Quenched free energy of a disordered monomer–dimer gas on a ladder

Dimers cover bonds of an infinite two-leg ladder without sharing sites. A step adds a rung, with weight u for a dimer on it, and x for each dimer from it to the next rung. Steps are independently of type A with (x, u) = (3, 2), B with (x, u) = (1, 4) or C with (x, u) = (4, 6), with probabilities 1/2, 1/4 and 1/4. Bound γ = lim ⟨ln Z⟩/N = −βf per step.

Bounds are rounded outwards (lower ones down, upper ones up), as are the least and greatest ratios below. Gaps come from the printed numbers.

The state is the number of dimers that reach forward, 0, 1 or 2. From the old state (row) to the new (column), the transfer matrices are A = [3 6 9; 1 3 0; 1 0 0], B = [5 2 1; 1 1 0; 1 0 0] and C = [7 8 16; 1 4 0; 1 0 0].

By Jensen, averaging Z itself bounds γ from above: (1/2)A + (1/4)B + (1/4)C = [18 22 35; 4 11 0; 4 0 0]/4 has the characteristic polynomial 16λ³ − 116λ² − 30λ + 385 and top eigenvalue 7.0298, so γ ≤ 1.9502. Multiplying each type's matrix by some c > 0 only adds ⟨ln c⟩ to γ, but can improve this annealed bound (Morita). Annealing shifts the types' frequencies to 0.439, 0.203 and 0.358, and c = (8, 9, 5) counters that. It gives [128 154 233; 30 77 0; 30 0 0]/4, with eigenvalue 50.0864, and subtracting (1/2) ln 8 + (1/4) ln 9 + (1/4) ln 5 leaves γ ≤ 1.9224. Such weights on runs of 2 and 3 steps give 1.921878 and 1.9218546. From below, ln Z is convex in the entries' logarithms, so each entry may be replaced by its geometric mean: [4.213 4.899 6; 1 2.449 0; 1 0 0] has eigenvalue 6.3935, and γ ≥ 1.8552.

End the product of matrices with the column e = (4, 1, 1), which doesn't change γ. A step M after the k steps W multiplies Z by a weighted mean of the ratios of WMe's components to We's, whatever came earlier. So the mean logarithms of the least and greatest ratio bound γ.
k = 0: Ae = (27, 7, 4): 4 to 7; Be = (23, 5, 4): 4 to 23/4; Ce = (52, 8, 4): 4 to 13. So ln 4 ≤ γ ≤ (1/2) ln 7 + (1/4) ln(23/4) + (1/4) ln 13, or 1.386 ≤ γ ≤ 2.052.
k = 1: AAe = (159, 48, 27): 53/9 to 48/7; ABe = (135, 38, 23): 5 to 23/4; ACe = (240, 76, 52): 80/9 to 13; BAe = (153, 34, 27): 153/23 to 34/5; BBe = (129, 28, 23): 28/5 to 23/4; BCe = (280, 60, 52): 12 to 13; CAe = (309, 55, 27): 309/52 to 55/8; CBe = (265, 43, 23): 265/52 to 23/4; CCe = (492, 84, 52): 123/13 to 13. So 1.882 ≤ γ ≤ 2.041.
k = 2: AAAe = (1008, 303, 159): 53/9 to 336/53; AABe = (840, 249, 135): 5 to 280/53; AACe = (1644, 468, 240): 80/9 to 548/53; ABAe = (906, 255, 153): 153/23 to 302/45; ABBe = (762, 213, 129): 213/38 to 254/45; ABCe = (1668, 460, 280): 230/19 to 556/45; ACAe = (1500, 474, 309): 309/52 to 25/4; ACBe = (1260, 394, 265): 265/52 to 21/4; ACCe = (2448, 744, 492): 123/13 to 51/5; BAAe = (918, 207, 159): 53/9 to 207/34; BABe = (774, 173, 135): 5 to 173/34; BACe = (1404, 316, 240): 80/9 to 158/17; BBAe = (860, 187, 153): 153/23 to 187/28; BBBe = (724, 157, 129): 157/28 to 724/129; BBCe = (1572, 340, 280): 85/7 to 524/43; BCAe = (1682, 364, 309): 309/52 to 91/15; BCBe = (1434, 308, 265): 265/52 to 77/15; BCCe = (2680, 576, 492): 123/13 to 48/5; CAAe = (1929, 351, 159): 53/9 to 351/55; CABe = (1617, 287, 135): 5 to 539/103; CACe = (3120, 544, 240): 80/9 to 10.098; CBAe = (1775, 289, 153): 153/23 to 289/43; CBBe = (1495, 241, 129): 241/43 to 299/53; CBCe = (3272, 520, 280): 520/43 to 12.348; CCAe = (3035, 529, 309): 309/52 to 529/84; CCBe = (2567, 437, 265): 265/52 to 5.218; CCCe = (4948, 828, 492): 123/13 to 10.057. The unrounded ratios give 1.883 ≤ γ ≤ 1.933.

Gaps are relative to the plain annealed bound's excess over the last row's midpoint, 0.0283.
k | sequences | γ ≥ | γ ≤ | gap | time
2 | 27 | 1.883 | 1.933 | 177% | <0.01 s
3 | 81 | 1.919 | 1.930 | 39% | <0.01 s
4 | 243 | 1.9194 | 1.9227 | 12% | <0.01 s
5 | 729 | 1.92167 | 1.92238 | 2.5% | <0.01 s
6 | 2,187 | 1.92169 | 1.92192 | 0.81% | 0.01 s
7 | 6,561 | 1.921839 | 1.921887 | 0.17% | 0.04 s
8 | 19,683 | 1.921842 | 1.921857 | 0.053% | 0.1 s
10 | 177,147 | 1.92185144 | 1.92185236 | 0.0033% | 0.9 s

The periodic chain ABCA = [1443 2214 2025; 398 624 558; 242 372 342] grows at 1.9455 per step, above γ. Long pure stretches, with eigenvalues 6.2702, 5.6119 and 9.9519, give 1.9236, above γ.